The best order of 8 unequal line charges on a ring

8 classical particles move on a circle of radius 1: 1 of kind A (charge q = 1), 3 of kind B (charge q = 4) and 4 of kind C (charge q = 6). A pair at chord distance r adds −qq′ ln r. Find the order in the ground state, and enclose its energy E₀.

Bounds, including the cost of other orders, are rounded outwards (lower ones down, upper ones up), and the closest rival's energy down and its slack up. Percentages come from the printed bounds.

Clusters first. Each pair is best off diametrically opposite, which gives AB 3 × (−2.7726), AC 4 × (−4.1589), BB 3 × (−11.0904), BC 12 × (−16.6355), CC 6 × (−24.9533). So E₀ ≥ −407.58. The sum of a triple's three such pair energies has the minimum (certified as below) ABB −14.266 (×3), ABC −20.618 (×12), ACC −29.542 (×6), BBB −26.367 (×1), BBC −35.436 (×12), BCC −46.526 (×18), CCC −59.325 (×4). Each pair lies in 6 triples, and dividing the total by 6 gives E₀ ≥ −332.31. The 70 clusters of 4, divided by 15, give −283.75. The 56 clusters of 5, divided by 20, give −249.35.

In a fixed cyclic order a pair's angle θ stays between 0 and 2π, and with r = 2 sin(θ/2) its energy has a second derivative of at least (1/4)qq′. Under shifts δ with Σqδ = 0, the pairs' Taylor terms ½ × (1/4)qq′(δ − δ′)² add up to (37/8)Σqδ², as Σq = 37. So trial angles with net torques G (per radian) bound their whole order by E ≥ E_trial − Σ (2/37)G²/q. Take ACBCBCBC at 0, 34.1, 82.7, 131.3, 180, 228.7, 277.3, 325.9 degrees. For each later particle, a row gives the distance, the pair energy and the torque on that particle, each calculated from the angles.
A₁ | 0.586, 3.202393, 9.782 | 1.321, −1.114507, 2.2725 | 1.822, −3.599897, 1.3577 | 2, −2.772589, 0 | 1.822, −3.599897, −1.3577 | 1.321, −1.114507, −2.2725 | 0.586, 3.202393, −9.782
C₂ | 0.823, 4.67434, 26.5771 | 1.5, −14.602075, 15.8691 | 1.912, −15.556832, 3.6802 | 1.984, −24.660309, −2.3059 | 1.703, −12.783789, −7.3824 | 1.121, −4.120887, −26.5859
B₃ | 0.823, 4.67434, 26.5771 | 1.501, −6.50211, 7.0406 | 1.913, −15.563245, 3.6688 | 1.984, −10.960138, −1.0248 | 1.703, −12.783789, −7.3824
C₄ | 0.825, 4.628009, 26.5153 | 1.503, −14.657371, 15.8134 | 1.913, −15.563245, 3.6688 | 1.984, −24.660309, −2.3059
B₅ | 0.825, 4.628009, 26.5153 | 1.501, −6.50211, 7.0406 | 1.912, −15.556832, 3.6802
C₆ | 0.823, 4.67434, 26.5771 | 1.5, −14.602075, 15.8691
B₇ | 0.823, 4.67434, 26.5771
particle | G | slack
A₁ | 0 | 0
C₂ | −0.0702 | 4.4×10⁻⁵
B₃ | −0.0297 | 1.2×10⁻⁵
C₄ | 0.1123 | 0.00011
B₅ | 0 | 0
C₆ | −0.1123 | 0.00011
B₇ | 0.0297 | 1.2×10⁻⁵
C₈ | 0.0702 | 4.4×10⁻⁵
The rows' pair energies sum to −5.796611 − 67.049552 − 41.134942 − 50.252916 − 17.430933 − 9.927735 + 4.67434. The minimum for ACBCBCBC is therefore in [−186.91869, −186.91834].

trial for ACBCBCBC | lower | upper | gap/(Σ_pairs qq′)
equal spacing | −191.4 | −181.6 | 1.7%
equilibrium rounded to 5° | −187.59 | −186.60 | 0.17%
equilibrium rounded to 1° | −186.943 | −186.908 | 0.0060%
equilibrium rounded to 0.1° | −186.91869 | −186.91834 | 6.0×10⁻⁵%
Here Σ_pairs qq′ = 588. Measured from the final upper bound, the cluster bounds leave 38%, 25%, 16% and 11%.

The closest rival, ACBCBBCC, taken at 0, 34.2, 82.8, 131.4, 179.7, 220.1, 268.6, 325.8, has the torques 0.029, −0.065, 0.013, −0.019, −0.048, 0.067, 0.125, −0.102, so it can't go below its energy less its slack, −186.8659 − 0.0005 = −186.8664. Certifying all 19 orders (up to rotation and reflection) at their equilibria, in interval arithmetic, took 0.04 s. The table has the lowest 14 and the highest two.
rank | order | spacings, each to the nearest degree | E, at least
1 | ACBCBCBC | 34, 49, 49, 49, 49, 49, 49, 34 | −186.91848
2 | ACBCBBCC | 34, 49, 49, 48, 40, 49, 57, 34 | −186.8661
3 | ACBBCCBC | 34, 48, 40, 49, 57, 49, 49, 34 | −186.8657
4 | ACBBCBCC | 34, 48, 40, 48, 49, 49, 57, 34 | −186.8640
5 | ABCBCBCC | 27, 48, 49, 49, 49, 49, 57, 33 | −186.8446
6 | ABCCBCBC | 26, 48, 57, 49, 49, 49, 48, 33 | −186.8412
7 | ABCBCCBC | 26, 48, 49, 49, 57, 49, 49, 33 | −186.8391
8 | ACCBBBCC | 34, 57, 48, 40, 40, 48, 57, 34 | −186.802
9 | ABCCBBCC | 27, 48, 57, 49, 41, 49, 57, 33 | −186.796
10 | ACBBBCCC | 34, 48, 40, 40, 48, 57, 57, 34 | −186.793
11 | ABCBBCCC | 27, 48, 48, 40, 49, 57, 57, 33 | −186.786
12 | ABCCCBBC | 26, 48, 57, 57, 49, 40, 48, 33 | −186.781
13 | ABBCCBCC | 26, 40, 48, 57, 49, 49, 57, 33 | −186.780
14 | ABBCBCCC | 26, 40, 48, 49, 49, 57, 57, 33 | −186.772
18 | ABBBCCCC | 26, 40, 40, 48, 57, 58, 57, 33 | −186.696
19 | ABBCCCCB | 26, 40, 48, 57, 58, 57, 48, 26 | −186.638
The first equilibrium's energy is at most −186.91847. So −186.91848 ≤ E₀ ≤ −186.91847, and the ground state is ACBCBCBC. Any inequivalent order costs at least 0.052 more, about 0.0088% of Σ_pairs qq′.